22 free fermions in a floor plan of twelve rectangles

· A · · ·
· B C · ·
· D E F G
H I J · ·
K · L · ·

The lettered columns are 2, 3, 1, 1 and 3 wide, and the rows, from the top, 1, 2, 1, 1 and 3 high. Spinless fermions fill the lowest 22 levels λₙ of the continuum −∇² in their union, which has hard walls. Bound each level and the total energy. How evenly do they spread?

Bounds are rounded outwards (lower ones down, upper ones up). Gaps and percentages come from the printed bounds.

With area 34, the Li–Yau bound on the sum is 2π×22²/34 ≥ 89.44. Cutting the region into rectangles, and freeing each side that isn't entirely wall, lowers every level. A rectangle's levels are π² times the sum of (half-waves/length)² along x and y:

piece | size | hard on | levels/π²
ABDI | 3×5 | bottom, top | 0 + (1/5)² = 1/25; (1/3)² + (1/5)² = 34/225; 0 + (2/5)² = 4/25; (1/3)² + (2/5)² = 61/225; 0 + (3/5)² = 9/25; (1/3)² + (3/5)² = 106/225; (2/3)² + (1/5)² = 109/225; (2/3)² + (2/5)² = 136/225; 0 + (4/5)² = 16/25; (1/3)² + (4/5)² = 169/225; (2/3)² + (3/5)² = 181/225; 0 + 1 = 1; too high: 1 + (1/5)² = 26/25
C | 1×2 | right, top | (1/2)² + (1/4)² = 5/16; (1/2)² + (3/4)² = 13/16; too high: (1/2)² + (5/4)² = 29/16
EJ | 1×2 | no side | 0 + 0 = 0; 0 + (1/2)² = 1/4; 0 + 1 = 1; 1 + 0 = 1; too high: 1 + (1/2)² = 5/4
FG | 4×1 | right, bottom, top | too high: (1/8)² + 1 = 65/64
H | 2×1 | left, top | (1/4)² + (1/2)² = 5/16; (3/4)² + (1/2)² = 13/16; too high: (5/4)² + (1/2)² = 29/16
K | 2×3 | left, right, bottom | (1/2)² + (1/6)² = 5/18; (1/2)² + (1/2)² = 1/2; (1/2)² + (5/6)² = 17/18; too high: 1 + (1/6)² = 37/36
L | 1×3 | left, right, bottom | too high: 1 + (1/6)² = 37/36

Hard partitions raise every level:

piece | size | levels/π²
A | 3×1 | (1/3)² + 1 = 10/9; too high: (2/3)² + 1 = 13/9
BCDEIJ | 4×4 | (1/4)² + (1/4)² = 1/8; (1/4)² + (1/2)² = 5/16; (1/2)² + (1/4)² = 5/16; (1/2)² + (1/2)² = 1/2; (1/4)² + (3/4)² = 5/8; (3/4)² + (1/4)² = 5/8; (1/2)² + (3/4)² = 13/16; (3/4)² + (1/2)² = 13/16; (1/4)² + 1 = 17/16; 1 + (1/4)² = 17/16; (3/4)² + (3/4)² = 9/8; (1/2)² + 1 = 5/4; 1 + (1/2)² = 5/4; too high: (3/4)² + 1 = 25/16
FG | 4×1 | (1/4)² + 1 = 17/16; (1/2)² + 1 = 5/4; too high: (3/4)² + 1 = 25/16
HK | 2×4 | (1/2)² + (1/4)² = 5/16; (1/2)² + (1/2)² = 1/2; (1/2)² + (3/4)² = 13/16; 1 + (1/4)² = 17/16; (1/2)² + 1 = 5/4; 1 + (1/2)² = 5/4; too high: 1 + (3/4)² = 25/16
L | 1×3 | 1 + (1/3)² = 10/9; too high: 1 + (2/3)² = 13/9

Crouzeix–Raviart levels μₙ on triangles of diameter at most h give 1/λₙ ≤ 1/μₙ + (0.1893h)² (Liu). This proves λ₂₅ ≥ 12.8, which lets the Lehmann–Goerisch method turn 24 piecewise polynomial Ritz functions into lower bounds. Level by level, there are four lower bounds and two upper ones:

n | ≥ cut | ≥ enclosing 10×8 box | ≥ Liu | ≥ Lehmann | ≤ Ritz | ≤ partitioned
1 | 0 | 0.25 | 1.04 | 1.0543 | 1.0544 | 1.24
2 | 0.39 | 0.54 | 2.28 | 2.2986 | 2.2987 | 3.09
3 | 1.49 | 0.71 | 2.87 | 2.9066 | 2.9067 | 3.09
4 | 1.57 | 1.01 | 3.02 | 3.0495 | 3.0496 | 3.09
5 | 2.46 | 1.04 | 3.98 | 4.0308 | 4.0309 | 4.94
6 | 2.67 | 1.48 | 4.55 | 4.6144 | 4.6146 | 4.94
7 | 2.74 | 1.50 | 4.76 | 4.8296 | 4.8297 | 6.17
8 | 3.08 | 1.73 | 5.67 | 5.7532 | 5.7534 | 6.17
9 | 3.08 | 1.78 | 6.18 | 6.2895 | 6.2897 | 8.02
10 | 3.55 | 2.19 | 6.89 | 6.9874 | 6.9875 | 8.02
11 | 4.64 | 2.27 | 7.32 | 7.4606 | 7.4608 | 8.02
12 | 4.78 | 2.56 | 7.79 | 7.9327 | 7.9329 | 10.49
13 | 4.93 | 2.62 | 8.35 | 8.5555 | 8.5557 | 10.49
14 | 5.96 | 2.86 | 9.13 | 9.3431 | 9.3436 | 10.49
15 | 6.31 | 2.96 | 9.87 | 10.0960 | 10.0964 | 10.49
16 | 7.41 | 3.08 | 10.01 | 10.2179 | 10.2185 | 10.97
17 | 7.93 | 3.35 | 10.27 | 10.4814 | 10.4817 | 10.97
18 | 8.01 | 3.70 | 10.31 | 10.5350 | 10.5353 | 11.11
19 | 8.01 | 3.85 | 10.62 | 10.8643 | 10.8647 | 12.34
20 | 9.32 | 3.95 | 10.82 | 11.0737 | 11.0759 | 12.34
21 | 9.86 | 4.04 | 11.03 | 11.3591 | 11.3597 | 12.34
22 | 9.86 | 4.16 | 11.62 | 11.9681 | 11.9701 | 12.34

Below, bracketing sums the cut and partitioned columns, and the finer Liu row and the last row sum theirs. The other rows are separate runs. Rows with a polynomial degree use Lehmann–Goerisch and Ritz, on meshes that are plain or graded towards the re-entrant corners. Liu's totals are compared with the last upper bound.

method | size | total ≥ | total ≤ | gap/upper | time
bracketing | 7 and 5 pieces | 108 | 182 | 41% | –
Liu, h = 0.75 | 722 edges | 124.2 | – | 23% | 0.1 s
Liu, h = 0.19 | 11960 edges | 158.3 | – | 2.1% | 2.5 s
degree 2 | 219 functions | no bound, as Ritz value 24 is 14.14 | 169.8 | – | 20 ms
degree 3 | 517 functions | 154.2 | 162.6 | 5.2% | 70 ms
degree 3, graded | 1201 functions | 156.9 | 162.2 | 3.3% | 0.1 s
degree 5, graded | 5371 functions | 161.7013 | 161.7105 | 0.0057% | 0.7 s

A uniform gas would have 0.647 particles per unit area. The trial determinant has these densities, uncertified and rounded one by one:

   · 0.55    ·    ·    ·
   · 0.89 0.62    ·    ·
   · 0.88 0.89 0.37 0.34
0.56 0.71 0.74    ·    ·
0.61    · 0.40    ·    ·